Gap of a frustration-free condensate with 4 modes

N bosons with annihilators a, b, c, d have the Hamiltonian H/N, where H = B₁†B₁ + B₂†B₂ + B₃†B₃ + B₄†B₄ + B₅†B₅ + B₆†B₆ + B₇†B₇ and
B₁ = ac − ad
B₂ = 4ac − b²
B₃ = 4ad − b²
B₄ = bc − bd
B₅ = c² − cd
B₆ = c² − d²
B₇ = cd − d²
Bound the least nonzero level Δ as N → ∞.

All bounds are rounded outwards (lower ones down, upper ones up). The percentage width comes from the printed bounds.

H is a sum of positive terms hᵢⱼ, one for each pair of particles. On monomials in the creation operators it acts by differentiation, and is an integer matrix. It conserves n(b) + 2n(c) + 2n(d). Two particles: H = [[17,−1,−8], [−1,17,−8], [−4,−4,4]] on ac,ad,b²; H = [[1,−1], [−1,1]] on bc,bd; H = [[4,−1,−2], [−2,2,−2], [−2,−1,4]] on c²,cd,d²; and H = 0 on any other pair. So a pair term has norm 20.

Upper bounds. A condensate φ on which every B vanishes has zero energy. Move one boson to an eigenvector of the weighted sum of ∇B∇Bᵀ/|φ|². That state is an eigenstate of H/N up to an error of order 1/√N, so each nonzero eigenvalue x is at least Δ. A search for condensates with low x gave these examples. By amplitudes a:b:c:d,
1:0:0:0 has [[0,0,0,0], [0,0,0,0], [0,0,17,−1], [0,0,−1,17]], x²(x − 16)(x − 18) = 0, so Δ ≤ 16.
0:0:1:1 has [[16,0,0,0], [0,0,0,0], [0,0,3,−3], [0,0,−3,3]], x²(x − 6)(x − 16) = 0, so Δ ≤ 6.
4:12:9:9 has [[1296,−864,288,288], [−864,576,−192,−192], [288,−192,451,−323], [288,−192,−323,451]]/161, x²(161x − 774)(161x − 2000) = 0, so Δ ≤ 774/161.
1:2:1:1 has [[32,−32,16,16], [−32,32,−16,−16], [16,−16,27,−11], [16,−16,−11,27]]/7, x²(7x − 38)(7x − 80) = 0, so Δ ≤ 38/7.
1:4:4:4 has [[512,−256,64,64], [−256,128,−32,−32], [64,−32,129,−113], [64,−32,−113,129]]/49, x²(49x − 242)(49x − 656) = 0, so Δ ≤ 242/49.

Lower bounds. H² sums products of pair terms that coincide (≥ 0), share one particle (T) or are disjoint (R ≥ 0). If T + tR ≥ κH for n particles and some fixed t, averaging over the n-subsets of N particles gives T + tR(n − 3)/(N − 3) ≥ κH(N − 2)/(n − 2). For large N the left side is at most H², so Δ ≥ κ/(n − 2). For n = 3, κ is the least generalized eigenvalue away from the zero mode. On the classes of connected states on which H acts:
a²c,a²d,ab²: H = [[34,−2,−8], [−2,34,−8], [−8,−8,4]], T = [[580,−68,−128], [−68,580,−128], [−128,−128,64]], (κ − 16)(κ − 18) = 0, κ = 16
abc,abd,b³: H = [[18,−2,−24], [−2,18,−24], [−4,−4,12]], T = [[100,28,−192], [28,100,−192], [−32,−32,96]], (5κ − 18)(κ − 8) = 0, κ = 18/5
ac²,acd,ad²,b²c,b²d: H = [[38,−2,−2,−8,0], [−4,36,−4,−8,−8], [−2,−2,38,0,−8], [−8,−4,0,6,−2], [0,−4,−8,−2,6]], T = [[854,−106,−130,−176,48], [−212,724,−212,−128,−128], [−130,−106,854,48,−176], [−176,−64,48,52,12], [48,−64,−176,12,52]], (κ − 16)(5κ − 117)(4κ² − 92κ − 169) = 0, κ = (23 − √698)/2
bc²,bcd,bd²: H = [[6,−2,−2], [−4,4,−4], [−2,−2,6]], T = [[22,−10,−2], [−20,20,−20], [−2,−10,22]], (κ − 3)(κ − 5) = 0, κ = 3
c³,c²d,cd²,d³: H = [[12,−2,−2,0], [−6,8,−4,−6], [−6,−4,8,−6], [0,−2,−2,12]], T = [[102,−24,−18,24], [−72,66,−24,−54], [−54,−24,66,−72], [24,−18,−24,102]], (κ − 6)(κ − 8)(2κ − 21) = 0, κ = 6
That proves nothing.
For n = 4, t = 1, κ is the least generalized eigenvalue away from the zero mode. On the worst classes of connected states on which H acts:
a²c²,a²cd,a²d²,ab²c,ab²d,b⁴: H = [[72,−3,−2,−8,0,0], [−6,70,−6,−8,−8,0], [−2,−3,72,0,−8,0], [−16,−8,0,23,−3,−48], [0,−8,−16,−3,23,−48], [0,0,0,−4,−4,24]], T + R = [[4024,−348,−256,−576,64,384], [−696,3768,−696,−512,−512,768], [−256,−348,4024,64,−576,384], [−1152,−512,128,516,124,−1152], [128,−512,−1152,124,516,−1152], [64,64,64,−96,−96,480]], (19κ − 1116)(449κ² − 29952κ + 214640)(κ² − 68κ + 896) = 0, κ = 8.166
abc²,abcd,abd²,b³c,b³d: H = [[40,−3,−2,−24,0], [−6,38,−6,−24,−24], [−2,−3,40,0,−24], [−8,−4,0,15,−3], [0,−4,−8,−3,15]], T + R = [[1144,−124,−128,−768,192], [−248,1016,−248,−576,−576], [−128,−124,1144,192,−768], [−256,−96,64,276,12], [64,−96,−256,12,276]], (κ − 24)(11κ − 316)(47κ² − 1552κ + 2384) = 0, κ = 1.615
ac³,ac²d,acd²,ad³,b²c²,b²cd,b²d²: H = [[63,−3,−2,0,−8,0,0], [−9,59,−6,−6,−8,−8,0], [−6,−6,59,−9,0,−8,−8], [0,−2,−3,63,0,0,−8], [−12,−4,0,0,12,−3,−2], [0,−8,−8,0,−6,10,−6], [0,0,−4,−12,−2,−3,12]], T + R = [[3072,−312,−212,36,−416,64,32], [−936,2648,−588,−636,−288,−320,160], [−636,−588,2648,−936,160,−320,−288], [36,−212,−312,3072,32,64,−416], [−624,−144,80,48,184,−20,−16], [192,−320,−320,192,−40,168,−40], [48,80,−144,−624,−16,−20,184]], (κ − 32)(11κ − 556)(185κ² − 9792κ + 46448)(16κ² − 1001κ + 7708) = 0, κ = 5.268
So Δ ≥ 0.807.

Lower bounds on Δ as n grows. Knabe's version uses only the n-particle gap ε and the pair term's norm, and the other columns are κ/(n − 2):
n | largest matrix | gap ε of H ≥ | Knabe (ε − 20)/(n − 2) | t = 0 | t = 1 | t = 100 | seconds
3 | 5 | 6.111 | none | fails (≈ −1.7) | fails (≈ −1.7) | fails (≈ −1.7) | 0.02
4 | 7 | 11.46 | none | 0.364 | 0.807 | 4.23 | 0.06
5 | 9 | 16 | none | 1.54 | 2.30 | 4.32 | 0.08
7 | 15 | 25.74 | 1.148 | 2.81 | 3.49 | 4.51 | 0.1
10 | 26 | 40.39 | 2.54 | 3.51 | 4.06 | 4.60 | 0.2
15 | 51 | 64.37 | 3.41 | 4.01 | 4.36 | 4.67 | 0.4
25 | 126 | 112.5 | 4.02 | 4.36 | 4.56 | 4.728 | 2

So 4.728 ≤ Δ ≤ 774/161, a width of 1.7% of the upper bound. A worst state (uncertified) at n = 25, t = 100 has mean composition 4:44:26:26%, against 5:45:25:25% for the best condensate above.